Making a bootstrap see the offset charge of a circuit of four Josephson junctions on three islands

Superconducting islands 1, 2 and 3 and the ground, 0, are joined by the junctions 1–0 (area 0.5), 1–3 (area 0.75, flux phase π), 2–3 and 3–0. A junction of the default area, 1, has capacitance C and Josephson energy 0.5, in units of e²/2C. A further capacitance 0.5C joins 1–2. H = 4(n − g)ᵀc⁻¹(n − g) + V, where c is the capacitance matrix in units of C, nⱼ = −i ∂/∂φⱼ counts Cooper pairs, with no cut-off, the offset charges are g = (0.5, 0.5, 0.5), and
  V = −0.25 cos φ₁ − 0.5 cos φ₃ + 0.375 cos(φ₁ − φ₃) − 0.5 cos(φ₂ − φ₃).
Bound the ground energy E₀.

Bounds, including those on the charging energy, ε and the shift, are rounded outwards (lower ones down, upper ones up). Gaps and percentages come from the printed numbers.

Here c = [1.75, −0.5, −0.75; −0.5, 1.5, −1; −0.75, −1, 2.75], so the charging energy at g = 0 is (200n₁² + 272n₁n₂ + 208n₁n₃ + 272n₂² + 272n₂n₃ + 152n₃²)/51. With the offsets it is (200n₁² + 272n₁n₂ + 208n₁n₃ + 272n₂² + 272n₂n₃ + 152n₃² − 440n₁ − 544n₂ − 392n₃ + 344)/51. With uⱼ = exp(iφⱼ), n − g has the same commutators as n, so squares alone can't prove more than the ground energy at g = 0. But charges are integers, which makes each of these products P nonnegative:
  n₁(n₁ − 1), n₂(n₂ − 1), n₃(n₃ − 1), (n₁ + n₂ − 1)(n₁ + n₂ − 2), (n₁ + n₃ − 1)(n₁ + n₃ − 2), (n₂ + n₃ − 1)(n₂ + n₃ − 2), (n₁ − n₃)(n₁ − n₃ − 1), (n₁ − n₂)(n₁ − n₂ − 1), (n₂ − n₃)(n₂ − n₃ − 1), (n₁ + n₂ + n₃ − 1)(n₁ + n₂ + n₃ − 2)

Subtracting
  1.2n₁(n₁ − 1) + 2n₂(n₂ − 1) + 2.1(n₁ + n₂ + n₃ − 1)(n₁ + n₂ + n₃ − 2)
leaves the charging energy (317n₁² + 578n₁n₂ − 62n₁n₃ + 629n₂² + 578n₂n₃ + 449n₃² − 575n₁ − 1207n₂ − 707n₃ + 1298)/510, which is at least 1.325 for all real n. Its offset can only raise the energy, so E₀ ≥ 1.325 + min ε, where ε is the local energy of any exp F under (317n₁² + 578n₁n₂ − 62n₁n₃ + 629n₂² + 578n₂n₃ + 449n₃²)/510 + V. Take
  F = 0.12 cos φ₁ + 0.31 cos φ₃ − 0.16 cos(φ₁ − φ₃) + 0.33 cos(φ₂ − φ₃)
  ∂₁F = −0.12 sin φ₁ + 0.16 sin(φ₁ − φ₃)
  ∂₂F = −0.33 sin(φ₂ − φ₃)
  ∂₃F = −0.31 sin φ₃ − 0.16 sin(φ₁ − φ₃) + 0.33 sin(φ₂ − φ₃)
  ε = (−1233605 − 1313040 cos φ₁ − 327360 cos φ₂ − 2182568 cos φ₃ + 45648 cos 2φ₁ − 23064 cos(φ₁ + φ₃) + 1198464 cos(φ₁ − φ₃) + 506880 cos(φ₁ − φ₂) − 1800000 cos(φ₂ − φ₃) + 431489 cos 2φ₃ − 133632 cos(2φ₁ − φ₃) + 253440 cos(φ₁ + φ₂ − φ₃) − 476160 cos(φ₁ − 2φ₃) − 253440 cos(φ₁ − φ₂ + φ₃) + 327360 cos(φ₂ − 2φ₃) + 211968 cos(2φ₁ − 2φ₃) − 506880 cos(φ₁ + φ₂ − 2φ₃) + 544500 cos(2φ₂ − 2φ₃))/10200000
A sum of squares proves ε ≥ −0.5, so E₀ ≥ 0.825. On the charge states (0, 0, 1), (0, 1, 0), (0, 1, 1), (1, 0, 0), (1, 0, 1), (1, 1, 0),
  H = [104/51, −0.25, 0, 0.1875, −0.125, 0; −0.25, 24/17, −0.25, 0, 0, −0.125; 0, −0.25, 104/51, 0, 0, 0.1875; 0.1875, 0, 0, 104/51, −0.25, 0; −0.125, 0, 0, −0.25, 24/17, −0.25; 0, −0.125, 0.1875, 0, −0.25, 104/51],
and the vector (0.4, 1, 0.21, 0.21, 1, 0.4) gives E₀ ≤ 1.208.

Level L imposes ⟨O†O⟩ ≥ 0 on products of up to L of V's exponentials, or up to L − 1 and one charge, and ⟨O†PO⟩ ≥ 0 on products of up to L − 1. The duals are checked exactly. The gap is the distance to the best upper bound, relative to the shift E₀(g) − E₀(0) ≈ 1.28.

L | free moments | lower bound without P | with P | gap | seconds
1 | 38 | −0.20 | 0.92 | 0.20 | 0.06
2 | 340 | −0.110 | 1.153 | 0.018 | 9

A trial state with all |nⱼ| ≤ 9 gives E₀ ≤ 1.176. At g = 0, the last bound without P and a similar trial state put E₀(0) in [−0.110, −0.109], so the shift lies in [1.262, 1.286].

kept at level 2 (selected cases) | lower bound | part of the full gain
no P | −0.110 | 0%
only ⟨P⟩ ≥ 0 | 1.056 | 92.3%
only single islands' P | 0.783 | 70.7%
only P = n₁(n₁ − 1) | 0.382 | 39.0%
only P = n₂(n₂ − 1) | 0.386 | 39.3%
only P = n₃(n₃ − 1) | 0.157 | 21.1%
only P = (n₁ + n₂ − 1)(n₁ + n₂ − 2) | −0.110 | 0%
only P = (n₁ + n₃ − 1)(n₁ + n₃ − 2) | −0.110 | 0%
only P = (n₂ + n₃ − 1)(n₂ + n₃ − 2) | −0.110 | 0%
only P = (n₁ + n₂ + n₃ − 1)(n₁ + n₂ + n₃ − 2) | 0.400 | 40.4%
everything | 1.153 | 100%

The last optimum without P has ⟨n⟩ = g, and its least ⟨P⟩ is ⟨n₁(n₁ − 1)⟩ = −0.24, which no integer charge allows.

As the first offset varies, with the products P shifted to follow it:

g₁ | E₀, from level 2 and a trial state
0 | [0.41395, 0.41495]
0.1 | [0.4440, 0.4453]
0.2 | [0.5355, 0.5371]
0.3 | [0.6903, 0.6922]
0.4 | [0.9084, 0.9112]